Cutting a 10-site piece of the triangular lattice into fragments: lower bounds in the Hubbard model

The sites, with one orbital each, lie on a triangular grid:

 1   2   3   4   5
   6   7       8   9
    10

The 15 nearest-neighbour bonds are 1–2–3–4–5, 6–7, 8–9, 1–6, 2–6, 2–7, 3–7, 4–8, 5–8, 5–9, 6–10 and 7–10. The Hamiltonian is H = −t Σ hᵢⱼ + Σ εᵢnᵢ + U Σ nᵢ↑nᵢ↓, where hᵢⱼ = Σσ (c†ᵢσ cⱼσ + h.c.) hops along a bond. Here t = 1 and U = 4, so energies are in units of t. The site energy εᵢ is 1 on sites 5 and 8, and 0 elsewhere.

We bound E₀, the lowest energy of this finite lattice model with six electrons, using interacting pieces of at most six sites.

Bounds are rounded outwards (lower ones down, upper ones up, after a tiny safety margin that can shift even round values), unless marked “about”. Gaps and percentages come from the printed numbers.

From above, the best determinant found, with Sᶻ = 1, gives −9.383 and a Lanczos vector of spin 1 over 14,400 determinants gives E₀ ≤ −10.134, with a hopping energy of −12.5. For a lower bound, put xᵢ = nᵢ − 1 and qᵢ = xᵢ²/2. Since Σxᵢ = −4, the on-site terms equal 4Σqᵢ + x₅ + x₈ − 6, and any multiple μ(Σxᵢ + 4) can be subtracted. If H is cut into pieces, E₀ is at least the sum of their lowest eigenvalues, each taken over all electron numbers N and spins S (Anderson's bound).

Start with the bonds. Each term is shared equally among those of the 15 pieces that contain it. Here μ = −3.6, which leaves a constant of 8.4. Like pieces share a row.

piece | how many | N, S | energy ≥
−h₁₂ + 2q₁ + q₂ + 1.8x₁ + 0.9x₂ | 4 | 1, 1/2 | −1.620
−h₂₃ + q₂ + (4/3)q₃ + 0.9x₂ + 1.2x₃ | 2 | 2, 0 | −1.513
−h₂₆ + q₂ + q₆ + 0.9(x₂ + x₆) | 3 | 2, 0 | −1.562
−h₃₄ + (4/3)(q₃ + q₄) + 1.2(x₃ + x₄) | 1 | 1, 1/2 | −1.534
−h₄₅ + (4/3)(q₄ + q₅) + 1.2x₄ + (23/15)x₅ | 2 | 1, 1/2 | −1.714
−h₅₈ + (4/3)(q₅ + q₈) + (23/15)(x₅ + x₈) | 1 | 1, 1/2 | −1.867
−h₅₉ + (4/3)q₅ + 2q₉ + (23/15)x₅ + 1.8x₉ | 2 | 1, 1/2 | −1.834

So E₀ ≥ 8.4 − 4×1.620 − 2×1.513 − 3×1.562 − 1.534 − 2×1.714 − 1.867 − 2×1.834 = −16.289. The pieces' ground states disagree: ⟨q₃⟩ is 0.183 in {2, 3} but 0.250 in {3, 4} (the symmetry-averaged trial state has 0.191). Moving a little of a term to the piece where it contributes the higher energy raises the sum.

The next table tunes the shares, then adds a free-electron piece that spans the whole graph (its minimum is −Σ|one-electron levels|), and then lets overlapping pieces trade terms Sᵢ·Sⱼ, xᵢxⱼ and longer hops that cancel in the sum. Each entry has its own tuned μ. A piece that lies inside a larger one is dropped. A linking piece is a bond that those rings miss, with its neighbours if that makes at most six.

pieces | how many | sites in each | equal | tuned | free piece | trades | gap/hopping energy | seconds
bonds | 15 | 2 | −16.251 | −15.768 | −12.187 | −12.187 | 16% | 0.8
stars (a site and its neighbours) | 6 | 4–5 | −11.827 | −10.990 | −10.895 | −10.664 | 4.2% | 2.6
connected triples | 21 | 3 | −15.491 | −14.624 | −11.811 | −11.211 | 8.6% | 3.4
connected sets of four | 25 | 4 | −13.643 | −11.916 | −11.326 | −10.788 | 5.2% | 5.8
fused triangles (joined in pairs where they share a bond) with linking pieces | 5 | 4–6 | −12.655 | −11.787 | −11.223 | −10.834 | 5.6% | 4.4
bonds with all their neighbours | 5 | 5–6 | −11.517 | −10.343 | −10.343 | −10.278 | 1.2% | 14

For the bonds with all their neighbours, the three steps remove 85%, 0% and 5% of the equal shares' gap. The stars end above the fused triangles with linking pieces, although the latter have up to six sites. Without the free piece, the tuned bonds and connected triples do worse than simply dropping U, which gives about −12.47.

Here is a whole certificate on the bonds with all their neighbours, with the shares from the column “tuned” rounded. Here μ = −2.2, which leaves a constant of 2.8. Copies are images under the symmetries of H. A piece's slack is its mean in the symmetry-averaged trial state less its bound.

piece | copies | N, S | energy ≥ | slack
−0.02(h₁₂ + h₆₇) − 0.01(h₁₆ + h₂₆) − 0.04h₂₃ − 0.03(h₃₄ + h₃₇) + 0.04(q₁ + q₇) + 0.07q₂ + 0.28q₃ + 0.03q₄ + 0.02q₆ + 0.02(x₁ + x₄ + x₆ + x₇) + 0.04x₂ + 0.1x₃ | 2 | 4, 1 | −0.118 | 0.017
−0.98(h₁₂ + h₇,₁₀) − 0.99(h₁₆ + h₆,₁₀) − 0.93(h₂₃ + h₃₇) − 0.97(h₂₆ + h₆₇) − h₂₇ + 3.96(q₁ + q₆ + q₁₀) + 3.89(q₂ + q₇) + 2.49q₃ + 2.18(x₁ + x₁₀) + 2.14(x₂ + x₇) + 1.27x₃ + 2.16x₆ | 1 | 3, 1/2 | −6.579 | 0.086
0.02q₃ + 0.01q₄ + 0.01x₃ | 1 | tie, 1 to 2 electrons | −0.001 | 0.004
−0.94h₃₄ − (h₄₅ + h₄₈ + h₅₈ + h₅₉ + h₈₉) + 0.93q₃ + 3.93q₄ + 4(q₅ + q₈ + q₉) + 0.72x₃ + 2.16x₄ + 3.2(x₅ + x₈) + 2.2x₉ | 1 | 3, 1/2 | −6.341 | 0.098

So E₀ ≥ 2.8 − 2×0.118 − 6.579 − 0.001 − 6.341 = −10.357. The slacks of all copies add up to 0.222, which is this certificate's gap up to rounding, and 44% of that lies in the piece on {3, 4, 5, 8, 9}. The best entry in the table of all the cuts gives −10.278 ≤ E₀ ≤ −10.134.